Weighted cluster bounds for the Hubbard model on the square lattice of staggered dimers at n = 1

Spin-½ electrons move on an infinite two-dimensional lattice with sites A and B in each cell. Each cell's bonds, with the far end's cell offset in brackets, are of three types:
  α (dimers): A–B, with t = 1
  β (between dimers): B–A(1,0), B–A(0,1), with t = 0.8
  γ (between dimers): B–A(1,1), with t = 0.8
Each site has four bonds.

  H = −Σ_bonds t T_ij + Σ_sites (U/2) q_i²,

with T_ij = Σ_σ (c†_iσ c_jσ + h.c.) and q_i = n_i − 1. Here U = 2. There is n = 1 electron per site, and e is the ground-state energy per site. How well do clusters of 2 to 8 sites, and stars, bound e from below?

Bounds are rounded outwards (lower ones down, upper ones up), and levels are rounded down unless marked “about”. Unless stated otherwise, gaps and percentages come from the printed numbers.

Single bonds. Sharing each site's terms equally among its bonds writes H as a sum of two-site operators h.
  α, 1 per cell: h = −T_12 + 0.25(q_1² + q_2²). With N = 0 to 4 electrons the lowest levels are 0.5, −0.75, 0.25 − 0.25√65 ≥ −1.7656, −0.75 and 0.5.
  β, 2 per cell: h = −0.8 T_12 + 0.25(q_1² + q_2²). The levels are 0.5, −0.55, 0.25 − 0.05√1049 ≥ −1.3695, −0.55 and 0.5.
  γ, 1 per cell: the same h as β.
The minima add, so e ≥ [−1.7656 + 2 × (−1.3695) − 1.3695]/2 ≥ −2.9371.

Stars. Give each site its own terms and half of each of its bonds. Its neighbours then enter through a single orbital 2, with hopping ½√(Σt²).
  Σt² = 1² + 3 × 0.8², so h = −√0.73 T_12 + q_1², with lowest levels 1, 0.5 − 0.7√2 ≥ −0.4900, 0.5 − 0.1√317 ≥ −1.2805, 0.5 − 0.7√2 ≥ −0.4900 and 1 for N = 0 to 4.
So e ≥ 2 × (−1.2805)/2 = −1.2805.

Upper bounds come from trial states. Uncorrelated sites, filled at random so as to minimize just the on-site terms, have energy 0. A Hartree–Fock state (local spins up to 0.21, hardly any net spin) gives e ≤ −0.9214. Separate strips holding 7/8 of the bonds, in matrix-product states of bond dimension 50, give e ≤ −0.8232. A gap is the distance from a lower bound to −0.9214, relative to the energy 0.9214 gained over the uncorrelated sites.

Anderson's clusters. Averaging a ground state over the lattice's symmetries keeps its energy and gives equivalent terms equal means. All sites are equivalent. So if a cluster operator h has the same total coefficient, for each type of term, as one cell of H, then 2e = ⟨h⟩, which is at least the lowest level λ of h over all sectors of particle number and Sᶻ. Particle–hole symmetry makes a chemical potential unnecessary. A cluster's means refer to the lowest state of h, or to a mixture if there are several. Several clusters (I, II, …) may share h, and then their λ add. In equal sharing, each of them counts once for every symmetric copy that it has per cell. The table gives the lower bound on e when each total is shared equally, and when the shares are optimized. Sites are named by position, so B10 is site B of cell (1,0).
row | sites | shape | bonds | largest sector | equal weights | optimized | gap | seconds
(a) | A00 B00 A01; A00 B00 A11 | path; path | 1α 1β; 1α 1γ | 9 | −2.2520 | −2.1442 | 133% | 0.1
(b) | B00 A01 B01 A11 | 4-ring | 1α 2β 1γ | 36 | −1.4159 | −1.4128 | 53% | <0.1
(c) | A00 B00 A01 A11 | star | 1α 1β 1γ | 36 | −1.7525 | −1.6096 | 75% | 0.1
(d) | A00 B00 A01 B01 A11 | 4-ring, one dangling site | 2α 2β 1γ | 100 | −1.4662 | −1.3364 | 45% | 0.2
(e) | A00 B00 A01 A10 A11 | star | 1α 2β 1γ | 100 | −1.4515 | −1.2805 | 39% | 0.1
(f) | B00 A01 B01 A10 B10 A11 | two 4-rings | 2α 4β 1γ | 400 | −1.3922 | −1.3895 | 51% | 0.2
(g) | A00 B00 A01 B01 A10 A11 | 4-ring, two dangling sites | 2α 3β 1γ | 400 | −1.3905 | −1.2801 | 39% | 0.8
(h) | A00 B00 A01 B01 A10 B10 A11 | two 4-rings, one dangling site | 3α 4β 1γ | 1225 | −1.3212 | −1.2756 | 38% | 1
(i) | B00 A01 B01 A02 B02 A11 B11 A12 | three 4-rings | 3α 5β 2γ | 4900 | −1.3139 | −1.2088 | 31% | 31
(j) | A00 B00 A01 B01 A10 B10 A11 B11 | two 4-rings, two dangling sites | 4α 4β 1γ | 4900 | −1.3033 | −1.2625 | 37% | 4
With equal weights (d) and (e) each lose to some smaller cluster. Optimized, (e) with 5 sites beats every equal-weight row. At equal size, optimized (e) beats (d) and (g) beats (f) despite having fewer bonds.

Number the sites as listed, from 1. Row (a) has bonds α 12, β 23 in I and α 12, γ 23 in II. Its optimized weights round to
  h on I = −0.67 T_12 − 1.6 T_23 − 0.01 q_1² + 0.94 q_2² + 0.41 q_3².
  h on II = −0.33 T_12 − 0.8 T_23 − 0.01 q_1² + 0.47 q_2² + 0.2 q_3².
With 0, 1, 2, … electrons the lowest levels are about 1.34, −1.07, −2.858, −2.859, −2.858, −1.07, 1.34 on I; 0.66, −0.54, −1.432, −1.428, −1.432, −0.54, 0.66 on II. The proved minima give e ≥ [−2.8592 − 1.4319]/2 ≥ −2.1456. A separate certificate, not shown, has less rounded coefficients, and its own minima over all particle numbers give −2.1442.

Row (e) has bonds α 12, β 23 24, γ 25. Its optimized weights round to
  h = −T_12 − 1.6(T_23 + T_24)/2 − 0.8 T_25 + 2 q_2².
The levels are about 2.00, −0.98, −2.561, −2.561, −2.561, −2.561, −2.561, −2.561, −2.561, −0.98, 2.00. The proved minimum gives e ≥ −2.5609/2 ≥ −1.2805.

Row (g) has bonds α 12 34, β 23 25 46, γ 26. Its optimized weights round to
  h = −0.9 T_12 − 0.1 T_34 − 0.81 T_23 − 0.71 T_25 − 0.08 T_46 − 0.8 T_26 + 0.05 q_1² + 1.84 q_2² + 0.04 q_3² + 0.09 q_4² − 0.01 q_5² − 0.01 q_6².
The levels are about 2.00, −0.79, −2.30, −2.46, −2.555, −2.559, −2.560, −2.559, −2.555, −2.46, −2.30, −0.79, 2.00. The proved minimum gives e ≥ −2.5604/2 = −1.2802. A separate certificate with less rounded coefficients gives −1.2801.

Row (j) has bonds α 12 34 56 78, β 23 25 47 67, γ 27. In its certificate, h is the sum over rows of the coefficient times the average of the operators.
operators | equal share | mean at equal shares (uncertified) | optimized coefficient, rounded
T_ij on α bonds, total −1:
  T_12, T_78 | 1/2 | 1.00 | −0.66
  T_34, T_56 | 1/2 | 1.02 | −0.34
q_i², total 2:
  q_1², q_8² | 1/4 | 0.20 | 0.08
  q_2², q_7² | 1/4 | 0.44 | 1.41
  q_3², q_4², q_5², q_6² | 1/2 | 0.32 | 0.51
The terms that leave no choice add −1.6(T_23 + T_25 + T_47 + T_67)/4 − 0.8 T_27.
The levels are about 2.00, 0.22, −1.19, −1.58, −1.92, −2.18, −2.39, −2.46, −2.525, −2.46, −2.39, −2.18, −1.92, −1.58, −1.19, 0.22, 2.00. The proved minimum gives e ≥ −2.5250/2 = −1.2625. Equal weights let ⟨q_2²⟩ exceed ⟨q_1²⟩ by 0.24, and the optimum brings both to about 0.39.

Reweighting (j) gains 0.0408, or 11% of its gap at equal weights. By the unrounded bounds of separate runs, reweighting only q_i² gives 97% of that gain and only T_ij gives under 1%.

The gap 0.3411 of (j) splits among the terms of H by the difference of their uncertified means:
term | coefficient per site | mean in the bound | in the best trial state | part of the gap
T_ij on α bonds | −0.5 | 1.168 | 1.079 | 0.045
T_ij on β bonds | −0.8 | 0.875 | 0.662 | 0.170
T_ij on γ bonds | −0.4 | 0.934 | 0.662 | 0.109
q_i² | 1 | 0.395 | 0.412 | 0.017

Result: −1.2088 ≤ e ≤ −0.9214, a gap of 31%. The lower bound comes from row (i), by a separate certificate that is not shown.